Freezing one spin at a time: a lower bound for an 11-site piece of the triangular lattice in the Hubbard model

The sites, with one orbital each, lie on a triangular grid:

   1       2
 3   4   5   6
       7   8   9
    10  11

The 18 nearest-neighbour bonds are 3–4–5–6, 7–8–9, 10–11, 1–3, 1–4, 2–5, 2–6, 4–7, 5–7, 5–8, 6–8, 6–9, 7–10, 7–11 and 8–11. The Hamiltonian is H = −t Σ hᵢⱼ + U Σ nᵢ↑nᵢ↓, where hᵢⱼ = Σσ (c†ᵢσ cⱼσ + h.c.) hops along a bond. Here t = −1 and U = 2, so energies are in units of |t|.

We bound E₀, the lowest energy of this finite lattice model with six electrons, from below using only 11×11 matrices.

Bounds are rounded outwards (lower ones down, upper ones up), unless marked “about”. Gaps and percentages come from the printed numbers.

The one-electron levels are −2.168, −1.779, −1.547, −1.296, −1, −0.618, 0, 0.698, 1.804, 2.089 and 3.817, so six free electrons close a shell below a gap of 0.251. Minimizing the one-body part and the interaction separately gives about −10.99. From above, the best determinant found, with Sᶻ = 1, gives −9.131 and a Lanczos vector of spin 1 over 27,225 determinants gives E₀ ≤ −9.313, a correlation energy of 0.182.

Every multiplet has a state with three electrons of each spin. Write H = H↑ + H↓, where H↑ has the up spins' one-body terms and half of the interaction. The down electrons don't move in H↑ (a Falicov–Kimball model), so its minimum is found by freezing them on three sites, raising those by 1, and filling the lowest three levels. H↓ has the same minimum. There are 165 patterns, in 129 symmetry classes, and all were bounded in interval arithmetic in <0.01 s. These are the lowest eight and the highest two. A bond is cut if just one of its ends holds a frozen electron.

frozen on | equivalent patterns | bonds cut | moving electrons there | energy ≥
{1, 3, 9} | 1 | 4 | 0.11 | −5.3439
{1, 2, 3} | 1 | 4 | 0.10 | −5.3423
{1, 3, 10} | 1 | 4 | 0.10 | −5.3413
{1, 2, 9} | 2 | 6 | 0.10 | −5.3285
{1, 9, 10} | 2 | 6 | 0.11 | −5.3156
{1, 2, 10} | 2 | 6 | 0.12 | −5.3021
{1, 3, 11} | 1 | 5 | 0.09 | −5.2953
{2, 9, 10} | 1 | 6 | 0.15 | −5.2628
{4, 6, 7} | 1 | 11 | not unique | −4.3734
{5, 6, 7} | 1 | 10 | not unique | −4.3662

With {1, 3, 9} frozen, the filled levels are −2.108, −1.758 and −1.478, and the next is −1.151. Before rounding, the filled levels add up to the table's first energy, so E₀ ≥ 2×(−5.3439) = −10.6878. That closes 18% of the distance from −10.99 to the upper bound and leaves 755% of the correlation energy.

Nothing yet makes the frozen and the moving electrons share one density, as the two spins do at Sᶻ = 0 in any multiplet. Adding Σ wᵢ(nᵢ↑ − nᵢ↓) to H↑ and subtracting it from H↓ leaves H unchanged, and keeps the halves mirror images. A moving electron now pays wᵢ and a frozen one −wᵢ. The table gives mean densities per spin and site for the pattern above, each rounded on its own, and tuned values of w, with w₁ = 0.

equivalent sites | frozen | moving | trial state | w
1, 3 | 1 | 0.03 | 0.29 | 0
2 | 0 | 0.14 | 0.11 | 0.08
4 | 0 | 0.44 | 0.30 | 0.25
5 | 0 | 0.53 | 0.36 | 0.33
6 | 0 | 0.40 | 0.33 | 0.27
7 | 0 | 0.57 | 0.32 | 0.33
8 | 0 | 0.40 | 0.34 | 0.29
9 | 1 | 0.04 | 0.19 | 0.06
10 | 0 | 0.14 | 0.19 | 0.05
11 | 0 | 0.29 | 0.26 | 0.18

lowest patterns now | bonds cut | filled levels' sum ≥ | Σw over the pattern | energy ≥
{5, 7, 8} | 9 | −3.9425 | 0.95 | −4.8925
{6, 8, 9} | 5 | −4.2718 | 0.62 | −4.8918
{4, 8, 11} | 10 | −4.1709 | 0.72 | −4.8909
{4, 5, 7} | 8 | −3.9798 | 0.91 | −4.8898
{5, 6, 7} | 10 | −3.9550 | 0.93 | −4.8850
{5, 7, 10} | 8 | −4.1747 | 0.71 | −4.8847

So E₀ ≥ 2×(−4.8925) = −9.7850, and the gap shrinks by 66%, to 259% of the correlation energy. For other U and electron numbers N the same steps give:

U | N | a lowest pattern at w = 0 | bonds cut | E₀ ≥ | with tuned w | E₀ ≤ (determinant)
−4 | 6 | {5, 6, 7} | 10 | −18.605 | −18.085 | −16.909
0.5 | 6 | {1, 3, 9} | 4 | −10.893 | −10.500 | −10.424
4 | 6 | {1, 2, 3} | 4 | −10.539 | −9.539 | −8.580
8 | 6 | {1, 2, 3} | 4 | −10.396 | −9.398 | −8.408
16 | 6 | {1, 3, 11} | 5 | −10.294 | −9.330 | −8.408
2 | 2 | {6} | 4 | −4.333 | −4.141 | −4.015
2 | 4 | {1, 3} | 2 | −7.841 | −7.354 | −7.026
2 | 8 | {1, 3, 9, 10} | 6 | −12.592 | −11.519 | −10.568
2 | 10 | {1, 2, 9, 10, 11} | 9 | −12.626 | −11.969 | −10.940
2 | 12 | {1, 2, 4, 5, 9, 10} | 11 | −11.360 | −11.130 | −10.222